Temple and Lehmann bounds for a Martin-type power law for bottomonium in the d wave

In the continuum in three dimensions, H = −0.2∇² + V(r), in GeV and GeV⁻¹, for two quarks of mass 5, with V(r) = 7r^(1/10) − 8. Bound the lowest level E with ℓ = 2, using N-term polynomials in r times r³ e^(−1.5r) or in r² times r³ e^(−0.25r²) as reduced radial functions. Errors are relative to the kinetic energy.

Bounds are rounded outwards (lower ones down, upper ones up), and Temple's parameter ρ is rounded down. Errors and the gap come from the printed numbers.

Temple's bound, E ≥ ⟨H⟩ − σ²/(ρ − ⟨H⟩) with σ² = ⟨H²⟩ − ⟨H⟩², follows from (H − E)(H − ρ) ≥ 0. It needs a ρ above ⟨H⟩ and no higher than the rest of this sector's spectrum. Interval arithmetic shows V + 1.2/r² ≥ 0.5656 + 0.0507/sinh²(0.26r) − 1.2296778 sech²(0.26r). That Pöschl–Teller potential, a constant plus 0.2[α²s(s − 1)/sinh²(αr) − α²b(b + 1) sech²(αr)] with α = 0.26, s = 2.5 and b = 9.05, adds 0.2[−α²(b − s − 2n)²] to that constant for n nodes. It therefore has its second level at 0.5656 + 0.2[−(0.26·4.55)²] ≈ 0.2857, so take ρ = 0.28. For reference, node counting gives 0.001996694 < E < 0.001996696, with a kinetic energy near 0.381. The tables give the N-term Ritz upper bound, that state's variance and Temple bound, and Lehmann's lower bound. Brackets give errors from the middle of the node count's interval.

For u = r³ e^(−1.5r), Hu/u = 1.8/r − 8.45 + 7r^(1/10). ⟨1/r⟩ = 1/2 = 0.5 and ⟨r^(1/10)⟩ ≈ 1.0813184, so ⟨H⟩ ≈ 0.0192288. The square is 3.24/r² − 30.42/r + 25.2/r^(9/10) + 71.4025 − 118.3r^(1/10) + 49r^(1/5), so ⟨H²⟩ ≈ 0.97200 − 15.21000 + 13.40126 + 71.40250 − 127.91997 + 57.37994 ≈ 0.02573 and σ² ≈ 0.02536. Temple subtracts 0.02536/0.2608 ≈ 0.09724.
With u normalized and ru added, the matrices of 1, H and H² are S ≈ [[1, 2.33333], [2.33333, 6.22222]], H ≈ [[0.0192288, −0.00282515], [−0.00282515, 0.189594]] and G ≈ [[0.0257274, −0.0105649], [−0.0105649, 0.0583092]]. From the unrounded entries, Ritz's equation is λ² − 0.414545λ + 0.00467703 ≈ 0. Lehmann's bound, the best Temple bound in the span, is the root below ρ of det(G − ρH − λ(H − ρS)), here λ² − 1.78364λ − 0.000417724 ≈ 0.
N | Ritz | its σ² | its Temple bound | Lehmann
1 | 0.0193 (4.5%) | 0.0254 | −0.079 (21%) | −0.079 (21%)
2 | 0.0117 (2.5%) | 0.00917 | −0.023 (6.6%) | −0.0003 (0.60%)
3 | 0.00238 (0.10%) | 0.000406 | 0.0009 (0.29%) | 0.00131 (0.18%)
4 | 0.00222 (0.059%) | 0.000696 | −0.0003 (0.60%) | 0.00145 (0.14%)
6 | 0.0019988 (0.00055%) | 3.27×10⁻⁶ | 0.0019870 (0.0025%) | 0.0019878 (0.0023%)
8 | 0.00199707 (0.000098%) | 1.75×10⁻⁶ | 0.0019907 (0.0016%) | 0.0019943 (0.00063%)
At N = 8 (60 ms), the Ritz state's innermost 1% of probability carries 75% of σ², and its outermost 1% carries 11%. The node count's ρ = 0.297 would take Lehmann's bound to 0.00199579 (0.00024%).

For u = r³ e^(−0.25r²), Hu/u = −7.3 + 7r^(1/10) − 0.05r². ⟨r^(1/10)⟩ ≈ 1.09442149 and ⟨r²⟩ = 7, so ⟨H⟩ ≈ 0.0109504. The square is 53.29 − 102.2r^(1/10) + 49r^(1/5) + 0.73r² − 0.7r^(21/10) + 0.0025r⁴, so ⟨H²⟩ ≈ 53.2900000 − 111.8498761 + 58.7378735 + 5.1100000 − 5.4392748 + 0.1575000 ≈ 0.0062226 and σ² ≈ 0.0061027. Temple subtracts 0.0061027/0.26905 ≈ 0.02268.
Adding r²u gives S ≈ [[1, 7], [7, 63]], H ≈ [[0.0109504, 0.142748], [0.142748, 6.02401]] and G ≈ [[0.00622259, 0.0601062], [0.0601062, 2.21741]]. From the unrounded entries, Ritz's equation is λ² − 0.336815λ + 0.00325631 ≈ 0. Lehmann's is λ² − 0.599916λ − 0.00716791 ≈ 0.
N | Ritz | its σ² | its Temple bound | Lehmann
1 | 0.0110 (2.4%) | 0.00610 | −0.012 (3.7%) | −0.012 (3.7%)
2 | 0.0100 (2.1%) | 0.00599 | −0.013 (3.9%) | −0.012 (3.7%)
3 | 0.0036 (0.42%) | 0.00214 | −0.0042 (1.6%) | −0.0018 (1.0%)
4 | 0.00295 (0.25%) | 0.00153 | −0.0026 (1.2%) | −0.0017 (0.97%)
6 | 0.00221 (0.056%) | 0.000532 | 0.0002 (0.47%) | 0.0005 (0.39%)
8 | 0.002062 (0.017%) | 0.000228 | 0.00124 (0.20%) | 0.00131 (0.18%)
At N = 8 (80 ms), the Ritz state's innermost 1% of probability carries 56% of σ², and its outermost 1% carries 7%.

With ρ = 0.28, the tables give at best 0.0019943 ≤ E ≤ 0.00199707, a gap of 0.00073%.